A four-state model of the dipole moment μ_y of formaldonitrone, bounded by hand

Formaldonitrone, CH₃NO, is the planar all-trans zigzag CH₂–NH–O, numbered 1 to 3 in that order. Its chain bonds lie in the yz plane at ±30° to +y, with the even atoms towards +z, and all its angles are 120°. It has C1–N2 = 1.31, N2–O3 = 1.26, C–H = 1.09 and N–H = 1.01 Å. Take the Coulomb Hamiltonian Ĥ of 4 π electrons (20 more are frozen) in 3 orbitals: π₁² π₂² of Hartree–Fock (RHF) in cc-pVDZ, and the virtual π combination closest to the STO-3G space. A is the dipole moment μ_y, Σqy over all charges q, about the centre of nuclear charge (in D).

Keep only the RHF determinant Φ and the normalized parts π₂² → π₃² of ĤΦ, π₂ → π₃ of AΦ and π₁² → π₃² of ĤΦ. In that order, rounding defines a finite model. With rows separated by semicolons, the energy above Φ's, in 0.01 Eh, is
H = [0, 12, 0, 11; 12, 63, 10, 12; 0, 10, 37, 6; 11, 12, 6, 103],
and A = −3.807 + 0.1B, with
B = [0, 0, 52, 0; 0, 53, 52, 0; 52, 52, 26, 0; 0, 0, 0, 58].
Enclose ⟨B⟩ in the lowest eigenvector ψ of H, whose eigenvalue is E₀. Bounds are rounded outwards.

The bounds on s² and 2sΔ, and the second proof's energy U, are rounded up before they are used. Widths and the percentage come from the printed numbers.

Without its first row and column, H has Gershgorin discs that start at 63 − 10 − 12 = 41, 37 − 10 − 6 = 21 and 103 − 12 − 6 = 85. By interlacing, its second eigenvalue is at least β = 21. The discs of B give −78 ≤ B ≤ 130. A trial vector with mean energy U and variance σ² is within an angle of ψ whose sine s obeys s² ≤ σ²/(σ² + (β − U)²). If B has mean b and variance Δ² in it, splitting ψ along and across it gives b − 2sΔ − s²(b + 78) ≤ ⟨B⟩ ≤ b + 2sΔ + s²(130 − b).

Φ itself has U = b = 0, σ² = 12² + 11² = 265 and Δ² = 52² = 2704. So s² ≤ 265/(265 + 21²) ≈ 0.376, 2sΔ ≤ 63.8, and ⟨B⟩ lies in [−94, 113].

First-order perturbation theory gives (1, −12/63, 0/37, −11/103), and 20 times that rounds to v = (20, −4, 0, −2). Then v·v = 420, Hv = (−70, −36, −52, −34) and Bv = (0, −212, 832, −116), so U = −1188/420 ≈ −2.8286, σ² = 10056/420 − U² ≈ 15.942, b = 1080/420 ≈ 2.571 and Δ² = 750624/420 − b² ≈ 1781. So s² ≤ 15.942/(15.942 + 23.829²) ≈ 0.0274, 2sΔ ≤ 14.0, and ⟨B⟩ lies in [−14, 21].

Correcting each entry but the first by its residual over H_ii − U gives (20, −4 + 47.3/65.8, 52/39.8, −2 + 39.7/105.8), and 5 times that rounds to v = (100, −16, 7, −8). Then v·v = 10369, Hv = (−280, 166, 51, 126) and Bv = (364, −484, 4550, −464), so U = −31307/10369 ≈ −3.01929, σ² = 124433/10369 − U² ≈ 2.8844, b = 79706/10369 ≈ 7.687 and Δ² = 21284548/10369 − b² ≈ 1994. So s² ≤ 2.8844/(2.8844 + 24.019²) ≈ 0.00498, 2sΔ ≤ 6.31, and ⟨B⟩ lies in [0, 15].

A second proof needs no gap. If H + λB − L is positive, its mean in ψ gives λ⟨B⟩ ≥ L − E₀ ≥ L − U, with U = −3.019 from the last v. Each L is just under the lowest eigenvalue of H + λB, found numerically, at the best of 12 round λ of each sign. For λ = 0.02 and L = −2.939 that matrix is [2.939, 12, 1.04, 11; 12, 66.999, 11.04, 12; 1.04, 11.04, 40.459, 6; 11, 12, 6, 107.099]. Eliminating from the last row up, exactly but shown rounded, leaves [1.8092, 10.7675, 0.4237; 10.7675, 65.6544, 10.3677; 0.4237, 10.3677, 40.1229], then [1.8047, 10.658; 10.658, 62.9754], and finally 1.8047 − 10.658²/62.9754 ≈ 0.001. All pivots are positive, so ⟨B⟩ ≥ (−2.939 + 3.019)/0.02 = 4.

For λ = −0.02 and L = −3.207 that matrix is [3.207, 12, −1.04, 11; 12, 65.147, 8.96, 12; −1.04, 8.96, 39.687, 6; 11, 12, 6, 105.047]. Eliminating from the last row up, exactly but shown rounded, leaves [2.0551, 10.7434, −1.6683; 10.7434, 63.7762, 8.2746; −1.6683, 8.2746, 39.3443], then [1.9844, 11.0943; 11.0943, 62.0359], and finally 1.9844 − 11.0943²/62.0359 ≈ 0.0003. All pivots are positive, so ⟨B⟩ ≤ (−3.207 + 3.019)/(−0.02) = 9.4.

The second proof's interval is 2.8 times narrower than the first proof's best. Together they put ⟨B⟩ in [4, 9.4], and this model's ⟨A⟩ in [−3.407, −2.867] D. Diagonalization (uncertified) gives E₀ = −3.052, a second eigenvalue of 34.0 against β = 21, and ⟨B⟩ = 6.720, of whose size the width is 80%. With all ¹A′ states of these orbitals, ⟨A⟩ would be −3.53; the bounds cover neither the truncation nor the rounding.